H in a magnetic field of 4 and in a cavity of radius 2: a moment bootstrap for the energy, and which identities to add

An electron moves at distance r from a charge 1 fixed at the origin, and at distance ρ from the z axis. A magnetic field of strength 4 is parallel to z. In the symmetric gauge, and with spin left out, it adds 4²/8 times the squared distance from the axis. A hard wall confines it to r ≤ 2. E is the lowest level with angular momentum 0 about the z axis. In atomic units
  H = −∇²/2 + V, with V = 2ρ² − 1/r.
A large variational calculation gives E ≈ 0.78761 (computed). The task is to prove a lower bound without a basis set.

The configurations are 0 ≤ ρ ≤ r ≤ 2. The lowest state is unique and has no nodes, so it is a function of r and ρ. With Δ = ∇²,
  |∇r|² = 1, |∇ρ|² = 1, ∇r·∇ρ = ρ/r, Δr = 2/r, Δρ = 1/ρ.

Let ψ be the lowest state, ⟨X⟩ the mean of X with weight |ψ|², and g = ∇ ln ψ. For any function f, ⟨f(H − E)⟩ = 0, which after integrating by parts reads
  ⟨f|g|²/2 + f(V − E) − Δf/4⟩ = 0.
For any vector field Y, integrating by parts gives
  ⟨Y·g + div Y/2⟩ = 0,
where div(h∇v) = ∇h·∇v + hΔv. Here Y and ∇f must stay bounded near the charges, have no jumps, and grow at most like a power, so that no boundary term is left. The bootstrap keeps a few of these identities, forgets that they come from a wave function, and allows any probability distribution of the configuration and of g that satisfies them. The bound is the lowest energy of any allowed distribution. An identity that this distribution already satisfies can't improve it alone. One that it violates may not either, if other distributions tie with it. To prove a bound, add the identities with multipliers, so that f and Y become sums. Completing the square in g gives
  ⟨f(V − E) − Δf/4 + div Y/2 − |Y|²/(2f)⟩ ≤ 0, provided that f ≥ 0.
So if the function in these brackets is nowhere negative with E₀ in place of E, then (E − E₀)⟨f⟩ ≥ 0, and E ≥ E₀. “Proved” means that this was verified rigorously for all configurations by Bernstein subdivision. Proved bounds are rounded down, and the gaps and their percentages come from the bounds and E as printed. Limits are for ε → 0⁺, and a vanishing probability can still add to a mean that is large there. The distributions are rounded, so they meet even the kept identities only to within about 3% of their terms.

Each round scans a list of 16 simple identities for single additions, taking each f with its matching Y. It also looks for groups, by adding all the identities up to some degree and, if they gain, dropping the least useful in turn. It sets aside additions that gain too little, are numerically doubtful, or would bring more than 6 new identities or 17 in all. Of the rest it keeps the one with the largest estimate of ln(old gap/new gap)/(n + 1), even if another has a better bound. Here n is the number of identities added, and the gap is to the computed E. Any other additions shown are picked afterwards, and only if their bounds are worse and don't nearly tie. The tests on the distributions also come afterwards, and play no part in the choice.

Start with (1) and (2):
  (1) f = 1: ⟨|g|²⟩/2 + 2⟨ρ²⟩ − ⟨1/r⟩ − E = 0.
  (2) Y = ∇r: ⟨∇r·g⟩ + ⟨1/r⟩ = 0.
With f = 1 and Y = ∇r, E ≥ −0.5 is proved, which leaves a gap of 1.3 to the computed E.
The allowed distribution with the lowest energy is about this one (computed), which no wave function has:
  probability 1 at r = 1, ρ = 0 (along the axis), with g = −∇r

Round 1. Some of the candidate identities, tested on this distribution with E = −0.5:
  (3) Y = rρ∇ρ: ⟨rρ∇ρ·g⟩ + ⟨r⟩ + ⟨ρ²/r⟩/2 = 0.
    Here the left side is 0 + 1.00 + 0 ≈ 1.00.
  (4) Y = ρ∇ρ: ⟨ρ∇ρ·g⟩ + 1 = 0.
    Here the left side is 0 + 1.00 ≈ 1.00.
  (5) f = r: ⟨r|g|²⟩/2 − ⟨1/r⟩/2 − 1 + 2⟨rρ²⟩ − E⟨r⟩ = 0.
    Here the left side is 0.50 − 0.50 − 1.00 + 0 + 0.50 ≈ −0.50.
  (6) Y = r∇r: ⟨r∇r·g⟩ + 3/2 = 0.
    Here the left side is −1.00 + 1.50 ≈ 0.50.
Adding identities to those kept so far would give (computed):
  (3): E ≥ 0.15
  (4): E ≥ 0.43
  (5) and (6): no gain (meaning under about 1% of what is left to gain)
Keep (4). With f = 1 and Y = 1.1∇r + 1.1ρ∇ρ, E ≥ 0.43 is proved, which leaves a gap of 0.36.
The allowed distribution with the lowest energy is about this one (computed), which no wave function has:
  probability 1 at r = 0.57, ρ = 0.57 (perpendicular to the axis), with g = −1.1∇r − 0.627∇ρ

Round 2. Some of the candidate identities, tested on this distribution with E = 0.43:
  (7) f = ρ²: ⟨ρ²|g|²⟩/2 − 1 − ⟨ρ²/r⟩ + 2⟨ρ⁴⟩ − E⟨ρ²⟩ = 0.
    Here the left side is 0.48 − 1.00 − 0.57 + 0.21 − 0.14 ≈ −1.02.
  (5) as above.
    Here the left side is 0.85 − 0.88 − 1.00 + 0.37 − 0.25 ≈ −0.91.
  (6) as above.
    Here the left side is −0.98 + 1.50 ≈ 0.52.
  (8) Y = ρ²∇r: ⟨ρ²∇r·g⟩ + 2⟨ρ²/r⟩ = 0.
    Here the left side is −0.56 + 1.14 ≈ 0.58.
Adding identities to those kept so far would give (computed):
  (5) and (6): E ≥ 0.60
  (6): E ≥ 0.52
  (7) and (8): E ≥ 0.66
Keep (7) and (8). Leaving one of them out would give, for example (computed):
  (7) alone: E ≥ 0.50
  (8) alone: E ≥ 0.59
With f = 1 + 0.1ρ² and Y = (1.005 + 0.6ρ²)∇r + 1.264ρ∇ρ, E ≥ 0.66 is proved, which leaves a gap of 0.13.
The allowed distribution with the lowest energy is about this one (computed), which no wave function has:
  probability 0.37 at r = 0.94, ρ = 0.94 (perpendicular to the axis), with g = −1.41∇r − 1.09∇ρ
  probability 0.33 at r = 2, ρ = 0 (at the wall, along the axis), with g = −1.01∇r
  probability 0.3 at r = 0.27, ρ = 0.27 (perpendicular to the axis), with g = −1.04∇r − 0.339∇ρ

Round 3. Some of the candidate identities, tested on this distribution with E = 0.66:
  (6) as above.
    Here the left side is −1.65 + 1.50 ≈ −0.15.
  (5) as above.
    Here the left side is 1.50 − 0.83 − 1.00 + 0.63 − 0.72 ≈ −0.42.
Adding identities to those kept so far would give (computed):
  (6): no gain
  (5): E ≥ 0.692
Keep (5). With f = 1 − 0.09r + 0.106ρ² and Y = (0.966 + 0.5ρ²)∇r + 1.15ρ∇ρ, E ≥ 0.689 is proved, which leaves a gap of 0.099.
One more round was tried, but did not end in a better proved bound.

With 6 identities, the gap is 7.7% of the first one.